# A lower bound for every wave function made of electron pairs in fixed orbitals: one C–H σ bond and one C–O σ bond of hydroxyacetone with its C4–O5 bond stretched to 3.40 Å

Hydroxyacetone (C₃H₆O₂, SMILES CC(=O)CO, with its heavy atoms numbered from the left), with its C4–O5 bond stretched from 1.40 to 3.40 Å. Bond lengths in Å: C4–H9 1.10. We keep 4 electrons in 4 localized RHF/6-31G orbitals, and freeze the other 36. Filled in the mean field: 1 = σ(C4–H9), 2 = σ(C4–O5). Empty: 3 = σ*(C4–O5), 4 = σ*(C4–H9). Only h_pp and the Coulomb and exchange integrals are kept, as no others matter below.

H = Σ h_pq E_pq + ½ Σ (pq|rs) (E_pq E_rs − δ_qr E_ps), where E_pq = a†_p↑ a_q↑ + a†_p↓ a_q↓. It is defined by these rounded integrals, in units of 5 millihartree, with h_pq = h_qp and (pq|rs) = (qp|rs) = (rs|pq). Any others are zero.
h11 = −390, h22 = −245, h33 = −267, h44 = −213
(11|11) = 137, (11|22) = 50, (11|33) = 78, (11|44) = 127, (22|22) = 89, (22|33) = 78, (22|44) = 49, (33|33) = 92, (33|44) = 75, (44|44) = 127
(12|12) = 3, (13|13) = 6, (14|14) = 32, (23|23) = 41, (24|24) = 2, (34|34) = 4

Proved bounds are rounded outwards, the gaps between them come from the printed numbers, and a number after “at most” is rounded up. Means, estimates and other approximate numbers below are rounded one at a time, so a list of them can miss its exact total in the last digit, and one that shows as zero may just be small.

Let E be the lowest energy of 4 electrons among states in which each of these orbitals is either empty or doubly occupied (seniority zero). They include perfect pairing, the antisymmetrized geminal power and pair coupled cluster in these orbitals, so a lower bound on E limits the expectation value of H in any of those wave functions.

## Pairs as hard-core bosons

Let b_p = a_p↓ a_p↑ and N_p = b_p†b_p, which is 0 or 1. The b of different orbitals commute, and b_p b_p† = 1 − N_p. On these states
H = Σ_p (2 h_pp + (pp|pp)) N_p + Σ_{p<q} (4 (pp|qq) − 2 K_pq) N_p N_q + Σ_{p<q} K_pq (b_p†b_q + b_q†b_p),
with K_pq = (pq|pq). Count departures from the mean-field state Φ by x_i = 1 − N_i for its filled orbitals and x_a = N_a for its empty ones. Then the first two sums are
D = −850 + 449 x1 + 207 x2 + 88 x3 + 337 x4 + 194 x1x2 − 300 x1x3 − 444 x1x4 − 230 x2x3 − 192 x2x4 + 292 x3x4

## A trial state

Moving a pair from i to a raises D by some Δ. If that were the only excitation, it would have the amplitude −t, with t = K/(Δ/2 + √(Δ²/4 + K²)), and would lower the energy by K t. These are the main ones.

| i → a | K | Δ | t | K t |
| --- | --- | --- | --- | --- |
| 1 → 3 | 6 | 237 | 0.025 | 0.15 |
| 1 → 4 | 32 | 342 | 0.0928 | 2.97 |
| 2 → 3 | 41 | 65 | 0.4834 | 19.82 |
| 2 → 4 | 2 | 352 | 0.006 | 0.01 |

Tuning the amplitudes numerically for the lowest energy gives
ψ = exp(−0.02 b3†b1 − 0.09 b4†b1 − 0.48 b3†b2) Φ.
Summing exactly over its 5 configurations gives ⟨x⟩ ≈ (0.008, 0.187, 0.188, 0.008). D has the mean −835.017 and the hops −37.829, both rounded up, so E ≤ −872.84.

## A nearly linear bound on D

The squares will need a positive multiple of each x, so first get rid of most of D's products. They are large, but they are nearly those of the square of the total charge. With y_i = −x_i and y_a = x_a, the sum Σ y is zero, so we may subtract (Σ λ_p y_p)(Σ y). That takes λ_p + λ_q from the coefficient of each y_p y_q, and λ_p from that of x_p, as x² = x. If every y_p y_q had the same coefficient, taking each λ to be half of it would remove them all. In general we tune the λ numerically for the best final bound, together with the bounds on the products that remain. That tuning allows the square of any combination of the b, or of the b†, and not only the simpler squares in the next section. Tuning the λ, with general squares and nothing rounded, reaches a lower bound of about −872.91 (computed, not proved). With
λ = (178, 16, 122, 176),
D = −850 + 271 x1 + 191 x2 − 34 x3 + 161 x4 − 90 x1x4 − 92 x2x3 − 6 x3x4
Drop the positive products. Bound each negative one by its own x, using x_p (1 − x_q) ≥ 0:
−90 x1x4 ≥ −90 x4, −92 x2x3 ≥ −92 x2, −6 x3x4 ≥ −6 x4
That leaves
D ≥ −850 + 271 x1 + 99 x2 − 34 x3 + 65 x4

## Squares that vanish to first order

To first order in its amplitudes, a state like ψ is annihilated by B_i = b_i† + Σ_a t_ia b_a† and by B_a = b_a + Σ_i t_ia b_i. Subtract Σ z_p B_p†B_p from H. That removes the hop between i and a exactly if t_ia = K_ia/(z_i + z_a). The squares of the B also contain z_p x_p + r_p (1 − x_p), where r_p = Σ_q z_q t_pq², which we round up, and the r are what lowers the bound. A hop c between two filled or two empty orbitals becomes a square when |c| (x_p + x_q) is added, so that is taken from the x too. The z should be as large as all this allows. Subtracting μ Σ y trades the filled orbitals' coefficients against the empty ones'. The numerically tuned value μ = −68 leaves room for
z = (201.8, 39.3, 41, 131.5)
B1 = b1† + (6/242.8) b3† + (32/333.3) b4†
B2 = b2† + (41/80.3) b3† + (2/170.8) b4†
B3 = b3 + (6/242.8) b1 + (41/80.3) b2
B4 = b4 + (32/333.3) b1 + (2/170.8) b2

The squares' cross terms also change the hops between two filled or two empty orbitals, to c = K_pq − Σ_s z_s t_ps t_qs. The table below adds up their unrounded sizes for each orbital, and rounds up. The c are about
2.33 for 1–2, 3.29 for 3–4

| orbital | coefficient of x, with μ | z | r | sizes of its leftover hops | what is left |
| --- | --- | --- | --- | --- | --- |
| 1 | 203 | 201.8 | 1.238 | 2.34 | 0.098 |
| 2 | 31 | 39.3 | 10.707 | 2.34 | 0.067 |
| 3 | 34 | 41 | 10.369 | 3.29 | 0.079 |
| 4 | 133 | 131.5 | 1.866 | 3.29 | 0.076 |

No leftover is negative. Hence E ≥ −850 − 1.238 − 10.707 − 10.369 − 1.866 = −874.18.

The lower bound is at most 1.34 below the upper bound. Evaluating each nonnegative part in ψ shows where that slack lies.

| part | slack |
| --- | --- |
| the squares for the filled orbitals | 0.05 |
| the squares for the empty orbitals | 0.07 |
| the squares for the leftover hops | 1.14 |
| the products that were dropped or bounded | 0.04 |
| the leftover terms in x, and rounding | 0.03 |
| rounding of the total and of the rows above | 0.01 |

## Putting the other hops to work

A hop K between two filled or two empty orbitals was paid for by the plain square of b_p + b_q or its adjoint, which doesn't vanish on ψ. Use the square of B_p + B_q instead. It pays for part of the main hops as well, and should win back up to about K Σ_s (t_ps + t_qs)².

| hop | K | estimated gain |
| --- | --- | --- |
| 1–2 | 3 | 0.89 |
| 3–4 | 4 | 1.15 |

Do this for 1–2 and 3–4. So subtract Σ Z_pq B_p†B_q, where the matrix Z has z on its diagonal and these K off it, and is positive definite. The amplitudes must now solve Σ_j Z_ij t_ja + Σ_b t_ib Z_ba = K_ia, and r_p = Σ t_pq Z_qs t_sp. With μ = −66, take
z = (205.6, 42.3, 41.7, 132.3)
B1 = b1† + 0.0168 b3† + 0.0945 b4†
B2 = b2† + 0.4876 b3† − 0.0013 b4†
B3 = b3 + 0.0168 b1 + 0.4876 b2
B4 = b4 + 0.0945 b1 − 0.0013 b2

The squares' cross terms also change the hops between two filled or two empty orbitals, to c = K_pq − Z_pq − Σ t_ps Z_su t_uq. The table below adds up their unrounded sizes for each orbital, and rounds up. The c are about
−0.51 for 1–2, −0.44 for 3–4

| orbital | coefficient of x, with μ | z | r | sizes of its leftover hops | what is left |
| --- | --- | --- | --- | --- | --- |
| 1 | 205 | 205.6 | 1.206 | 0.51 | 0.096 |
| 2 | 33 | 42.3 | 9.91 | 0.51 | 0.1 |
| 3 | 32 | 41.7 | 10.165 | 0.44 | 0.025 |
| 4 | 131 | 132.3 | 1.836 | 0.44 | 0.096 |

No leftover is negative. Rounding the amplitudes leaves hops between filled and empty orbitals whose sizes add up to at most 0.021. Hence E ≥ −850 − 1.206 − 9.91 − 10.165 − 1.836 − 0.021 = −873.138.

The lower bound is at most 0.30 below the upper bound. Evaluating each nonnegative part in ψ shows where that slack lies.

| part | slack |
| --- | --- |
| the squares for the filled orbitals | 0.01 |
| the squares for the empty orbitals | 0.02 |
| the squares for the leftover hops | 0.18 |
| the products that were dropped or bounded | 0.04 |
| the leftover terms in x, and rounding | 0.05 |

## Testing a natural-orbital functional

Piris's functional PNOF7 prescribes the means of x_p x_q and b_p†b_q directly, without a wave function. Pair the orbitals as 1–4 and 2–3, and let φ_p = √(⟨x_p⟩(1 − ⟨x_p⟩)). The two orbitals of a pair are excited together, with ⟨b_i†b_a⟩ = −φ_i. Orbitals of different pairs are excited independently, and yet have ⟨b_p†b_q⟩ = −φ_p φ_q. With ⟨x⟩ = 0.012 and 0.197 for the pairs, which is near its minimum, and 0 for any other orbital, its energy is about −873.99. That is below the bound, so no paired state has these means, and some part of the proof must be negative for them.

| part | value for PNOF7 |
| --- | --- |
| the squares for the filled orbitals | −0.65 |
| the squares for the empty orbitals | −0.59 |
| the squares for the leftover hops | 0.28 |
| the products that were dropped or bounded | 0.06 |
| the leftover terms in x, and rounding | 0.05 |

## Result

So, rounding outwards, −873.14 ≤ E ≤ −872.84 is proved for this Hamiltonian. The window is 0.30 wide (about 1.5 millihartree), against the 22.84 by which the upper bound lies below the mean-field determinant. Diagonalizing in floating point gives E ≈ −872.85, which isn't part of the proof.

# The same method for 4 electrons in 5 orbitals of the cation [CH+]=C=CC with its C3–C4 bond stretched to 2.20 Å

The cation C₄H₅⁺ (SMILES [CH+]=C=CC, with its heavy atoms numbered from the left), with its C3–C4 bond stretched from 1.43 to 2.20 Å. Its heavy atoms lie in the xy plane. Bond lengths in Å: C1–C2 1.22; C2–C3 1.37. We keep 4 electrons in 5 delocalized RHF/6-31G orbitals, named by their main parts, and freeze the other 24. Filled in the mean field: 1 = πz(C1–C2–C3), 2 = π(C1–C2). Empty: 3 = πz*(C2–C3) + πz*(C1–C2), 4 = π*(C1–C2), 5 = πz*(C2–C3) − πz*(C1–C2).

H = Σ h_pq E_pq + ½ Σ (pq|rs) (E_pq E_rs − δ_qr E_ps), where E_pq = a†_p↑ a_q↑ + a†_p↓ a_q↓. It is defined by these rounded integrals, in units of 5 millihartree, with h_pq = h_qp and (pq|rs) = (qp|rs) = (rs|pq). Any others are zero.
h11 = −378, h22 = −381, h33 = −289, h44 = −312, h55 = −286, h13 = −31, h15 = −25, h24 = 15, h35 = 35
(11|11) = 88, (11|22) = 81, (11|33) = 71, (11|44) = 86, (11|55) = 87, (22|22) = 96, (22|33) = 65, (22|44) = 96, (22|55) = 82, (33|33) = 84, (33|44) = 69, (33|55) = 77, (44|44) = 103, (44|55) = 88, (55|55) = 92
(12|12) = 3, (13|13) = 18, (14|14) = 3, (15|15) = 20, (23|23) = 2, (24|24) = 27, (25|25) = 2, (34|34) = 1, (35|35) = 25, (45|45) = 3
(11|13) = 4, (11|15) = 14, (11|24) = −9, (11|35) = −4, (22|13) = 14, (22|15) = 6, (22|24) = 3, (22|35) = −16, (33|13) = −6, (33|15) = −6, (33|35) = 8, (44|13) = 10, (44|15) = 10, (44|24) = −5, (44|35) = −12, (55|13) = 5, (55|15) = 9, (55|24) = −5, (55|35) = −5
(12|14) = −1, (12|23) = 1, (12|34) = 1, (12|45) = −3, (13|15) = −3, (13|24) = 11, (13|35) = −20, (14|23) = 1, (14|25) = −2, (14|34) = 1, (14|45) = 1, (15|24) = −16, (15|35) = 3, (23|25) = −1, (23|34) = 1, (23|45) = −1, (24|35) = −13, (25|34) = −1, (34|45) = −1

Let E be the lowest energy of 4 electrons among states in which each of these orbitals is either empty or doubly occupied (seniority zero).

## Pairs as hard-core bosons

On these states
H = Σ_p (2 h_pp + (pp|pp)) N_p + Σ_{p<q} (4 (pp|qq) − 2 K_pq) N_p N_q + Σ_{p<q} K_pq (b_p†b_q + b_q†b_p),
with K_pq = (pq|pq). Count departures from the mean-field state Φ by x_i = 1 − N_i for its filled orbitals and x_a = N_a for its empty ones. Then the first two sums are
D = −1016 + 350 x1 + 348 x2 + 10 x3 + 147 x4 + 152 x5 + 318 x1x2 − 248 x1x3 − 338 x1x4 − 308 x1x5 − 256 x2x3 − 330 x2x4 − 324 x2x5 + 274 x3x4 + 258 x3x5 + 346 x4x5

## A trial state

| i → a | K | Δ | t | K t |
| --- | --- | --- | --- | --- |
| 1 → 3 | 18 | 112 | 0.1568 | 2.82 |
| 1 → 4 | 3 | 159 | 0.019 | 0.06 |
| 1 → 5 | 20 | 194 | 0.102 | 2.04 |
| 2 → 3 | 2 | 102 | 0.020 | 0.04 |
| 2 → 4 | 27 | 165 | 0.1595 | 4.31 |
| 2 → 5 | 2 | 176 | 0.011 | 0.02 |

Tuning the amplitudes numerically for the lowest energy gives
ψ = exp(−0.14 b3†b1 − 0.01 b4†b1 − 0.08 b5†b1 − 0.01 b3†b2 − 0.16 b4†b2 − 0.01 b5†b2) Φ.
Summing exactly over its 10 configurations gives ⟨x⟩ ≈ (0.025, 0.025, 0.019, 0.025, 0.006). D has the mean −1008.4896 and the hops −16.0007, both rounded up, so E ≤ −1024.49.

## A nearly linear bound on D

With y_i = −x_i and y_a = x_a, the sum Σ y is zero, so we may subtract (Σ λ_p y_p)(Σ y). Tuning the λ, with general squares and nothing rounded, reaches a lower bound of about −1024.58 (computed, not proved). With
λ = (158, 160, 94, 180, 164),
D = −1016 + 192 x1 + 188 x2 − 84 x3 − 33 x4 − 12 x5 + 4 x1x3 + 14 x1x5 − 2 x2x3 + 10 x2x4 + 2 x4x5
Keep each positive product k_ia x_i x_a whose filled and empty orbitals are joined by a hop, and drop the other positive products. Bound each negative one by its own x, using x_p (1 − x_q) ≥ 0:
−2 x2x3 ≥ −2 x3
That leaves
D ≥ −1016 + 192 x1 + 188 x2 − 86 x3 − 33 x4 − 12 x5 + 4 x1x3 + 14 x1x5 + 10 x2x4

## Squares that vanish to first order

Subtract Σ z_p B_p†B_p from H. Subtract the square of b_i†b_a + t_ia too, with the weight k_ia, which uses up a kept product and costs k_ia t_ia². That removes the hop between i and a exactly if t_ia = K_ia/(z_i + z_a + k_ia). The numerically tuned value μ = −149 leaves room for
z = (43.9, 39.8, 40.2, 113.6, 110.8)
B1 = b1† + (18/88.1) b3† + (3/157.5) b4† + (20/168.7) b5†
B2 = b2† + (2/80) b3† + (27/163.4) b4† + (2/150.6) b5†
B3 = b3 + (18/88.1) b1 + (2/80) b2
B4 = b4 + (3/157.5) b1 + (27/163.4) b2
B5 = b5 + (20/168.7) b1 + (2/150.6) b2

The squares' cross terms also change the hops between two filled or two empty orbitals, to c = K_pq − Σ_s z_s t_ps t_qs. The table below adds up their unrounded sizes for each orbital, and rounds up. The c are about
2.26 for 1–2, 0.66 for 3–4, 23.92 for 3–5, 2.81 for 4–5

| orbital | coefficient of x, with μ | z | r | sizes of its leftover hops | what is left |
| --- | --- | --- | --- | --- | --- |
| 1 | 43 | 43.9 | 3.277 | 2.27 | 0.107 |
| 2 | 39 | 39.8 | 3.147 | 2.27 | 0.077 |
| 3 | 63 | 40.2 | 1.858 | 24.59 | 0.068 |
| 4 | 116 | 113.6 | 1.103 | 3.48 | 0.023 |
| 5 | 137 | 110.8 | 0.625 | 26.74 | 0.085 |

No leftover is negative. The terms k t² add up to at most 0.637. Hence E ≥ −1016 − 3.277 − 3.147 − 1.858 − 1.103 − 0.625 − 0.637 = −1026.647.

The lower bound is at most 2.16 below the upper bound.

| part | slack |
| --- | --- |
| the squares for the filled orbitals | 0.30 |
| the squares for the empty orbitals | 0.35 |
| the squares for the leftover hops | 1.40 |
| the squares of the b_i†b_a + t | 0.05 |
| the products that were dropped or bounded | 0.04 |
| the leftover terms in x, and rounding | 0.01 |
| rounding of the total and of the rows above | 0.01 |

## Putting the other hops to work

A hop K between two filled or two empty orbitals was paid for by the plain square of b_p + b_q or its adjoint, which doesn't vanish on ψ. Use the square of B_p + B_q instead.

| hop | K | estimated gain |
| --- | --- | --- |
| 1–2 | 3 | 0.31 |
| 3–4 | 1 | 0.09 |
| 3–5 | 25 | 2.64 |
| 4–5 | 3 | 0.15 |

Do this for 1–2, 3–5 and 4–5, and skip any hop whose estimate is under 5% of the largest. So subtract Σ Z_pq B_p†B_q, where the matrix Z has z on its diagonal and these K off it, and is positive definite. The amplitudes must now solve Σ_j Z_ij t_ja + Σ_b t_ib Z_ba + k_ia t_ia = K_ia, and r_p = Σ t_pq Z_qs t_sp. With μ = −138, take
z = (56, 52.2, 51.7, 105.4, 125.5)
B1 = b1† + 0.142 b3† + 0.014 b4† + 0.0838 b5†
B2 = b2† + 0.0139 b3† + 0.1608 b4† + 0.0052 b5†
B3 = b3 + 0.142 b1 + 0.0139 b2
B4 = b4 + 0.014 b1 + 0.1608 b2
B5 = b5 + 0.0838 b1 + 0.0052 b2

The squares' cross terms also change the hops between two filled or two empty orbitals, to c = K_pq − Z_pq − Σ t_ps Z_su t_uq. The table below adds up their unrounded sizes for each orbital, and rounds up. The c are about
−0.48 for 1–2, 0.70 for 3–4, −0.68 for 3–5, −0.15 for 4–5

| orbital | coefficient of x, with μ | z | r | sizes of its leftover hops | what is left |
| --- | --- | --- | --- | --- | --- |
| 1 | 54 | 56 | 2.547 | 0.49 | 0.057 |
| 2 | 50 | 52.2 | 2.748 | 0.49 | 0.058 |
| 3 | 52 | 51.7 | 1.152 | 1.38 | 0.072 |
| 4 | 105 | 105.4 | 1.375 | 0.86 | 0.115 |
| 5 | 126 | 125.5 | 0.398 | 0.83 | 0.068 |

No leftover is negative. Rounding the amplitudes leaves hops between filled and empty orbitals whose sizes add up to at most 0.032. The terms k t² add up to at most 0.438. Hence E ≥ −1016 − 2.547 − 2.748 − 1.152 − 1.375 − 0.398 − 0.032 − 0.438 = −1024.69.

The lower bound is at most 0.20 below the upper bound.

| part | slack |
| --- | --- |
| the squares for the filled orbitals | 0.03 |
| the squares for the empty orbitals | 0.01 |
| the squares for the leftover hops | 0.06 |
| the squares of the b_i†b_a + t | 0.01 |
| the products that were dropped or bounded | 0.04 |
| the leftover terms in x, and rounding | 0.04 |
| rounding of the total and of the rows above | 0.01 |

## Testing a natural-orbital functional

Piris's functional PNOF7 prescribes the means of x_p x_q and b_p†b_q directly, without a wave function. Pair the orbitals as 1–3 and 2–4, and let φ_p = √(⟨x_p⟩(1 − ⟨x_p⟩)). With ⟨x⟩ = 0.028 and 0.027 for the pairs, which is near its minimum, and 0 for any other orbital, its energy is about −1023.58. That is above the proved bound, so this test doesn't rule these means out.

## Is the true ground state paired?

Now allow any state, and let E′ be the lowest energy of all. Diagonalizing numerically gives E′ ≈ −1029.813. That is below the lower bound on E, which suggests that the answer is no, but isn't a proof.

H is small enough to diagonalize numerically, so we use the ground state and its energy to choose a short trial state, allowing up to six configurations and 20 determinants in all. For an upper bound, mix these configurations, where |↑↓0↑↓⟩ means a†_1↑ a†_2↓ a†_4↑ a†_5↓ acting on the vacuum, and so on:
φ1 = |22000⟩
φ2 = |20020⟩
φ3 = |↑↑0↓↓⟩ − 2|↑↓0↑↓⟩ + |↑↓0↓↑⟩ + |↓↑0↑↓⟩ − 2|↓↑0↓↑⟩ + |↓↓0↑↑⟩
φ4 = |02200⟩
φ5 = |↑↑↓↓0⟩ + |↑↓↑↓0⟩ − 2|↑↓↓↑0⟩ − 2|↓↑↑↓0⟩ + |↓↑↓↑0⟩ + |↓↓↑↑0⟩
φ6 = |02002⟩
The determinant |22000⟩ has the energy −2·378 − 2·381 + 88 + 96 + 4·81 − 2·3 = −1016. By the Slater–Condon rules, the lower triangle of ⟨φi|H + 1016|φj⟩ is
φ1: 0
φ2: 27, 165
φ3: −96, −78, 2406
φ4: 18, 0, 0, 112
φ5: −66, −60, −24, −60, 1722
φ6: 20, 0, −78, 25, 0, 194
Take ψ′ = 50 φ1 − 6 φ2 + 2 φ3 − 6 φ4 + φ5 − 4 φ6. Then ⟨ψ′|H + 1016|ψ′⟩ = −30714 and ⟨ψ′|ψ′⟩ = 2648, so E′ ≤ −1016 − 30714/2648 ≤ −1027.59.

That is below the bound on E, so every paired wave function in these orbitals misses the true energy by at least 2.9.

## Result

So −1024.69 ≤ E ≤ −1024.49 is proved for this Hamiltonian. The window is 0.20 wide (about 1.0 millihartree), against the 8.49 by which the upper bound lies below the mean-field determinant. Diagonalizing in floating point gives E ≈ −1024.50, which isn't part of the proof.